The saturation field of a Heisenberg magnet on a graph of six sites and ten bonds

Site i has spin sᵢ and spin vector Sᵢ (ħ = 1). When −BΣᵢ Sᵢᶻ is added, the fully polarized state is a ground state exactly when B ≥ B*. Enclose B* for
  (a) H = S₁·S₂ + S₁·S₃ + S₂·S₃ + S₂·S₄ + S₂·S₅ + S₂·S₆ + S₃·S₄ + S₃·S₅ + S₃·S₆ + S₅·S₆, with all spins 1
  (b) H = S₁·S₂ + S₁·S₃ + S₂·S₃ + S₂·S₄ + S₂·S₅ + S₂·S₆ + S₃·S₄ + S₃·S₅ + S₃·S₆ + S₅·S₆, with all spins 1/2
  (c) H = S₁·S₂ + S₁·S₃ + S₂·S₃ + S₂·S₄ + S₂·S₅ + S₂·S₆ + S₃·S₄ + S₃·S₅ + S₃·S₆ + S₅·S₆, with spin 3/2 on sites 1 and 4; 1/2 on sites 2, 3, 5 and 6
  (d) H = S₁·S₂ + S₁·S₃ + 2S₂·S₃ + S₂·S₄ + S₂·S₅ + S₂·S₆ + S₃·S₄ + S₃·S₅ + S₃·S₆ + S₅·S₆, with spin 2 on sites 1, 4, 5 and 6; 3/2 on sites 2 and 3

(a) Put nᵢ = sᵢ − Sᵢᶻ ≥ 0 and let J be the couplings. Counted from the polarized state, the energy is Σ Jnᵢnⱼ + Σ (B − Σⱼ Jsⱼ)nᵢ plus the transverse exchange. With |A|² = A†A, that exchange is the cross part of W/2, where
  W = (1/4)|4S₁⁺ + S₂⁺ + S₃⁺|² + (1/4)|S₂⁺ + S₃⁺ + 4S₄⁺|² + (1/2)|S₂⁺ + S₃⁺ + 2S₅⁺ + 2S₆⁺|² + |S₅⁺ − S₆⁺|².
The rest of W is Σ κᵢSᵢ⁻Sᵢ⁺, and Sᵢ⁻Sᵢ⁺ = nᵢ(2sᵢ + 1 − nᵢ) ≤ 2sᵢnᵢ. Both W and Σ Jnᵢnⱼ are nonnegative and can be dropped. So no number of flips lowers the energy once B ≥ Σⱼ Jsⱼ + κᵢsᵢ at every site:
site | Σⱼ Jsⱼ | κᵢ | field
1 | 2 | 4 | 6
2 | 5 | 1/4 + 1/4 + 1/2 = 1 | 6
3 | 5 | 1/4 + 1/4 + 1/2 = 1 | 6
4 | 2 | 4 | 6
5 | 3 | 2 + 1 = 3 | 6
6 | 3 | 2 + 1 = 3 | 6
So B* ≤ 6.

One magnon, made by Σ uᵢSᵢ⁻, lowers the energy if B < Σ Jsᵢsⱼ(uᵢ − uⱼ)²/Σ sᵢuᵢ². With u = (−1, 1, 3, −1, −1, −1),
  B* ≥ [5·2² + 4·4²]/[5·1² + 3²] = 6. The bounds meet, so B* = 6.

(b) Now
  W = (1/4)|4S₁⁺ + S₂⁺ + S₃⁺|² + (1/4)|S₂⁺ + S₃⁺ + 4S₄⁺|² + (1/2)|S₂⁺ + S₃⁺ + 2S₅⁺ + 2S₆⁺|² + |S₅⁺ − S₆⁺|².
It is enough that B reach these fields:
site | Σⱼ Jsⱼ | κᵢ | field
1 | 1 | 4 | 3
2 | 5/2 | 1/4 + 1/4 + 1/2 = 1 | 3
3 | 5/2 | 1/4 + 1/4 + 1/2 = 1 | 3
4 | 1 | 4 | 3
5 | 3/2 | 2 + 1 = 3 | 3
6 | 3/2 | 2 + 1 = 3 | 3
So B* ≤ 3.

With u = (−1, 1, 3, −1, −1, −1),
  B* ≥ [(5/4)·2² + 4²]/[(5/2)·1² + (1/2)·3²] = 3. The bounds meet, so B* = 3.

(c) Now
  W = (1/24)|8S₁⁺ + 3S₂⁺ + 3S₃⁺|² + (1/24)|3S₂⁺ + 3S₃⁺ + 8S₄⁺|² + (1/4)|S₂⁺ + S₃⁺ + 4S₅⁺ + 4S₆⁺|² + 3|S₅⁺ − S₆⁺|².
It is enough that B reach these fields:
site | Σⱼ Jsⱼ | κᵢ | field
1 | 1 | 8/3 | 5
2 | 9/2 | 3/8 + 3/8 + 1/4 = 1 | 5
3 | 9/2 | 3/8 + 3/8 + 1/4 = 1 | 5
4 | 1 | 8/3 | 5
5 | 3/2 | 4 + 3 = 7 | 5
6 | 3/2 | 4 + 3 = 7 | 5
So B* ≤ 5.

With u = (−1, 4, 4, −1, −1, −1),
  B* ≥ [4·5²]/[4·1² + 4²] = 5. The bounds meet, so B* = 5.

(d) Now
  W = (1/22)|11S₁⁺ + 2S₂⁺ + 2S₃⁺|² + (1/22)|2S₂⁺ + 2S₃⁺ + 11S₄⁺|² + (1/18)|2S₂⁺ + 2S₃⁺ + 9S₅⁺ + 2S₆⁺|² + (7/198)|2S₂⁺ + 2S₃⁺ + 11S₆⁺|² + (14/11)|S₂⁺ + S₃⁺|².
It is enough that B reach these fields:
site | Σⱼ Jsⱼ | κᵢ | field
1 | 3 | 11/2 | 14
2 | 11 | 2/11 + 2/11 + 2/9 + 14/99 + 14/11 = 2 | 14
3 | 11 | 2/11 + 2/11 + 2/9 + 14/99 + 14/11 = 2 | 14
4 | 3 | 11/2 | 14
5 | 5 | 9/2 | 14
6 | 5 | 2/9 + 77/18 = 9/2 | 14
So B* ≤ 14.

With u = (0, 1, −1, 0, 0, 0),
  B* ≥ [24·1² + (9/2)·2²]/[3·1²] = 14. The bounds meet, so B* = 14.